A sum of squares for a Heisenberg magnet on a graph of six sites and seven bonds

Site i has spin sᵢ and spin vector Sᵢ (ħ = 1). Enclose the lowest eigenvalue E₀ of
  (a) H = 2S₁·S₂ + S₂·S₃ + 2S₂·S₄ + 3S₃·S₄ + 3S₃·S₅ + 2S₄·S₅ + 3S₄·S₆, with all spins 1/2
  (b) H = 2S₁·S₂ + 2S₂·S₃ + S₂·S₄ + S₃·S₄ + 2S₃·S₅ + S₄·S₅ + S₄·S₆, with all spins 1/2

Bounds are rounded outwards (lower ones down, upper ones up). Percentages come from the rounded numbers as printed.

(a) The aim is to write the energy as a constant plus squares A†A, whose means cannot be negative. Write [i j] for 4Sᵢ·Sⱼ. For spins ½, [i j]² = 3 − 2[i j] and [i j][j k] + [j k][i j] = 2[i k]. Let K = 4H = 2[1 2] + [2 3] + 2[2 4] + 3[3 4] + 3[3 5] + 2[4 5] + 3[4 6], and take
  A₁ = 7 + 2[1 2] + [2 3] − [2 6]
    A₁² = 67 + 20[1 2] + 12[2 3] − 16[2 6] + 4[1 3] − 4[1 6] − 2[3 6]
  A₂ = 10 + 2[2 4] + [3 4] + 3[4 6]
    A₂² = 142 + 32[2 4] + 18[3 4] + 42[4 6] + 4[2 3] + 12[2 6] + 6[3 6]
  A₃ = 5 + 5[1 4] + 5[2 4] + 2[4 6]
    A₃² = 187 + 12[4 6] + 50[1 2] + 20[1 6] + 20[2 6]
  A₄ = 9 + 2[3 4] + 3[3 5] + 2[4 5]
    A₄² = 132 + 40[3 4] + 44[3 5] + 40[4 5]
Let W = 5A₁² + 5A₂² + A₃² + 4A₄², and compare it with the energy term by term:
operator | coefficient in W | in 80K
[1 2] | 5·20 + 50 = 150 | 160
[2 3] | 5·12 + 5·4 = 80 | 80
[2 4] | 5·32 = 160 | 160
[3 4] | 5·18 + 4·40 = 250 | 240
[3 5] | 4·44 = 176 | 240
[4 5] | 4·40 = 160 | 160
[4 6] | 5·42 + 12 = 222 | 240
[2 6] | 5·(−16) + 5·12 + 20 = 0 | 0
[1 3] | 5·4 = 20 | 0
[1 6] | 5·(−4) + 20 = 0 | 0
[3 6] | 5·(−2) + 5·6 = 20 | 0
1 | 5·67 + 5·142 + 187 + 4·132 = 1760 | 0
So 80K = W − 1760 + 10[1 2] − 10[3 4] + 64[3 5] + 18[4 6] − 20[1 3] − 20[3 6]. As ⟨W⟩ ≥ 0 and each bracket is −3 or 1, 4E₀ ≥ (−1760 − 30 − 10 − 192 − 54 − 20 − 20)/80 = −26.075.

For an upper bound, take 4a − b, where a = (1,2)(3,5)(4,6), b = (1,6)(2,4)(3,5) are products of singlets (↑↓ − ↓↑)/√2. Between two of them, Sᵢ·Sⱼ is −3/4 or 3/4 times the overlap if their bonds link i to j in an odd or even number of steps, and otherwise 0. So
  ⟨a|H|a⟩ = (3/4)(−2 − 3 − 3) = −6
  ⟨a|b⟩ = −1/2, ⟨a|H|b⟩ = (−3/8)(−2 − 2 − 3 − 3) = 15/4
  ⟨b|H|b⟩ = (3/4)(−2 − 3) = −15/4
and ⟨H⟩ = [16·(−6) − 8·(15/4) − 15/4]/[16 − 8·(−1/2) + 1] = −173/28 ≤ −6.1785.

Hence −6.5188 ≤ E₀ ≤ −6.1785, a gap of 5.5% of the trial energy's depth below the spectrum's mean (at 0). Numerically (uncertified) E₀ ≈ −6.2416, so the lower bound has 81% of the slack.

(b) Let K = 4H = 2[1 2] + 2[2 3] + [2 4] + [3 4] + 2[3 5] + [4 5] + [4 6], and take
  A₁ = 4 + [2 4] + [3 4] + [4 5] + [4 6]
    A₁² = 28 + 6[2 4] + 6[3 4] + 6[4 5] + 6[4 6] + 2[2 3] + 2[2 5] + 2[2 6] + 2[3 5] + 2[3 6] + 2[5 6]
  A₂ = 5 − [1 2] − 2[2 5] + 2[3 5]
    A₂² = 52 − 12[1 2] − 28[2 5] + 12[3 5] + 4[1 5] − 4[1 2][3 5] − 8[2 3]
  A₃ = 2[1 3] + [1 5]
    A₃² = 15 − 8[1 3] + 4[3 5] − 2[1 5]
  A₄ = 12 + 3[1 2] + 2[2 3] + [3 5]
    A₄² = 186 + 54[1 2] + 40[2 3] + 22[3 5] + 12[1 3] + 6[1 2][3 5] + 4[2 5]
  A₅ = [2 6] + 2[3 6] + 2[5 6]
    A₅² = 27 − 2[2 6] + 4[2 3] + 4[2 5] − 8[3 6] + 8[3 5] − 8[5 6]
Let W = 8A₁² + A₂² + 2A₃² + 2A₄² + 2A₅²:
operator | in W | in 48K
[1 2] | −12 + 2·54 = 96 | 96
[2 3] | 8·2 − 8 + 2·40 + 2·4 = 96 | 96
[2 4] | 8·6 = 48 | 48
[3 4] | 8·6 = 48 | 48
[3 5] | 8·2 + 12 + 2·4 + 2·22 + 2·8 = 96 | 96
[4 5] | 8·6 = 48 | 48
[4 6] | 8·6 = 48 | 48
[2 5] | 8·2 − 28 + 2·4 + 2·4 = 4 | 0
[2 6] | 8·2 + 2·(−2) = 12 | 0
[3 6] | 8·2 + 2·(−8) = 0 | 0
[5 6] | 8·2 + 2·(−8) = 0 | 0
[1 5] | 4 + 2·(−2) = 0 | 0
[1 2][3 5] | −4 + 2·6 = 8 | 0
[1 3] | 2·(−8) + 2·12 = 8 | 0
1 | 8·28 + 52 + 2·15 + 2·186 + 2·27 = 732 | 0
So 48K = W − 732 − 4[2 5] − 12[2 6] − 8[1 2][3 5] − 8[1 3]. Thus 4E₀ ≥ (−732 − 4 − 12 − 72 − 8)/48 = −69/4 = −17.25.

For an upper bound, take 5a − 2b − c, where a = (1,2)(3,5)(4,6), b = (1,5)(2,3)(4,6), c = (1,6)(2,4)(3,5). So
  ⟨a|H|a⟩ = (3/4)(−2 − 2 − 1) = −15/4
  ⟨a|b⟩ = −1/2, ⟨a|H|b⟩ = (−3/8)(−2 − 2 − 2 − 1) = 21/8
  ⟨a|c⟩ = −1/2, ⟨a|H|c⟩ = (−3/8)(−2 − 1 − 2 − 1) = 9/4
  ⟨b|H|b⟩ = (3/4)(−2 − 1) = −9/4
  ⟨b|c⟩ = 1/4, ⟨b|H|c⟩ = (3/16)(−2 − 2 − 1 + 1 − 2 − 1 − 1) = −3/2
  ⟨c|H|c⟩ = (3/4)(−1 − 2) = −9/4
and ⟨H⟩ = [25·(−15/4) − 20·(21/8) − 10·(9/4) + 4·(−9/4) + 4·(−3/2) − 9/4]/[25 − 20·(−1/2) − 10·(−1/2) + 4 + 4·(1/4) + 1] = −93/23 ≤ −4.0434.

Hence −4.3125 ≤ E₀ ≤ −4.0434, a gap of 6.7% of the trial energy's depth below the spectrum's mean (at 0). Numerically E₀ ≈ −4.0665, so the lower bound has 91% of the slack.